Density-matrix conditions for a Möbius ladder with 3 rungs in the attractive Hubbard model

The six sites have one orbital each, and the nine bonds are 1–2–3–4–5–6, 1–4, 1–6, 2–5 and 3–6. The Hamiltonian is H = −t Σ hᵢⱼ + U Σ nᵢ↑nᵢ↓, where hᵢⱼ = Σσ (c†ᵢσ cⱼσ + h.c.) hops along a bond. Here t = 1 and U = −6, so energies are in units of t.

We bound E₀, the lowest energy of this finite lattice model with five electrons and any spin, by minimizing ⟨H⟩ under conditions that every two-electron density matrix obeys. The dual solutions are verified in interval arithmetic.

Bounds are rounded outwards (lower ones down, upper ones up, after a tiny safety margin that can shift even round values). Gaps, gains and their percentages come from the printed numbers.

The one-electron levels are ±3 and 0 (four times), so five free electrons leave an open shell, with three in the four orbitals at 0. The best determinant found gives E₀ ≤ −15.296 and a Lanczos vector of spin 1/2 over 300 determinants gives E₀ ≤ −15.716, a correlation energy of 0.420.

Averaged over spin rotations and the 72 permutations of the sites that preserve H, the one- and two-electron density matrices have 25 distinct entries, which fix ⟨H⟩ and are tied by ⟨Σnᵢ⟩ = 5 and ⟨c†c(Σnᵢ − 5)⟩ = 0. Condition D asks for ⟨A†A⟩ ≥ 0 for every combination A of products cc, which gives blocks of 21 singlet and 15 triplet pairs. Alone, it lets all 10 electron pairs take the ground state of two electrons with the one-body terms divided by 4. That energy is at least −6.1275 for a singlet and −0.7501 for a triplet, so E₀ ≥ 10×(−6.1275) = −61.2750.

Q does the same for c†c†, and G for c†c less a constant, with 36 charge and 36 spin operators. T1 and T2 ask for ⟨A†A + AA†⟩ ≥ 0 with A made of ccc or of c†cc, in which three-electron terms cancel; T2 has 216 spin-½ and 90 spin-3/2 operators. Symmetry splits the blocks further.

conditions | largest block | seconds | E₀ ≥ | gap/correlation energy
DQ | 8 | 0.03 | −60.981 | 10777%
DG | 10 | 0.04 | −18.011 | 546%
DQG | 10 | 0.04 | −17.997 | 543%
DQG + T1 | 18 | 0.06 | −17.954 | 533%
DQG + T2 terms within a bond | 17 | 0.07 | −17.997 | 543%
DQG + T2 terms on any two sites | 26 | 0.08 | −17.898 | 520%
DQG + T1 + T2 | 56 | 0.3 | −17.888 | 517%
DQG at Sᶻ = ½, without the spin average | 20 | 0.09 | −16.422 | 168%

The optima found violate the missing conditions by these lowest eigenvalues, for A with a unit vector of coefficients over distinct products of spin orbitals.

optimum | Q (singlet, triplet) | G (charge, spin) | T1 (spin ½, 3/2) | T2 (spin ½, 3/2)
D | −0.21, −0.076 | −1.5, −2.1 | −0.57, −0.47 | −2.1, −2.1
DQ | imposed | −1.4, −1.6 | −0.42, −0.37 | −1.6, −1.6
DG | −0.029, ≥ 0 | imposed | −0.072, ≥ 0 | −0.084, −0.035
DQG | imposed | imposed | −0.049, ≥ 0 | −0.062, −0.031
DQG + T1 | imposed | imposed | imposed | −0.018, −0.0083

A most violated T2 operator at the DQG optimum has 0%, 28% and 72% of its weight on one, two and three sites. Of the 0.109 that T1 and T2 gain together, T1 alone brings 39% and T2 within bonds 0%. Taking one block out of DQG lowers its unrounded bound by 42.756 for G's spin block, 0.086 for G's charge block, 0.064 for D's singlets and 0.014 for Q's singlets, and by under 0.001 for D's triplets or Q's triplets. Some of the uncertified optimal moments compare with the symmetry-averaged trial state's as follows.

moment | DQ | DQG | all five | trial state
⟨n₁↑n₁↓⟩ | 1.653 | 0.369 | 0.367 | 0.301
⟨h₁₂⟩ | 0.163 | 0.523 | 0.519 | 0.543
⟨S₁·S₂⟩ | −0.006 | −0.021 | −0.021 | −0.016
natural occupation 2 | 0.851 | 0.776 | 0.778 | 0.757
natural occupation 3 | 0.851 | 0.776 | 0.778 | 0.757
natural occupation 4 | 0.851 | 0.776 | 0.778 | 0.757

As U varies, the first three rungs give these lower bounds.

U | best determinant | trial spin | E₀ ≤ | DQ | DG | DQG | last gap/correlation energy
−4 | −11.891 | 1/2 | −12.195 | −41.183 | −13.674 | −13.671 | 486%
1 | −5.366 | 1/2 | −5.399 | −5.556 | −5.488 | −5.486 | 264%
2 | −4.800 | 1/2 | −4.912 | −5.320 | −5.169 | −5.162 | 223%
4 | −3.891 | 1/2 | −4.195 | −5.067 | −4.795 | −4.769 | 189%
8 | −3.085 | 3/2 | −3.456 | −4.856 | −4.461 | −4.414 | 258%
16 | −2.999 | 3/2 | −3.050 | −4.710 | −4.234 | −4.174 | 2204%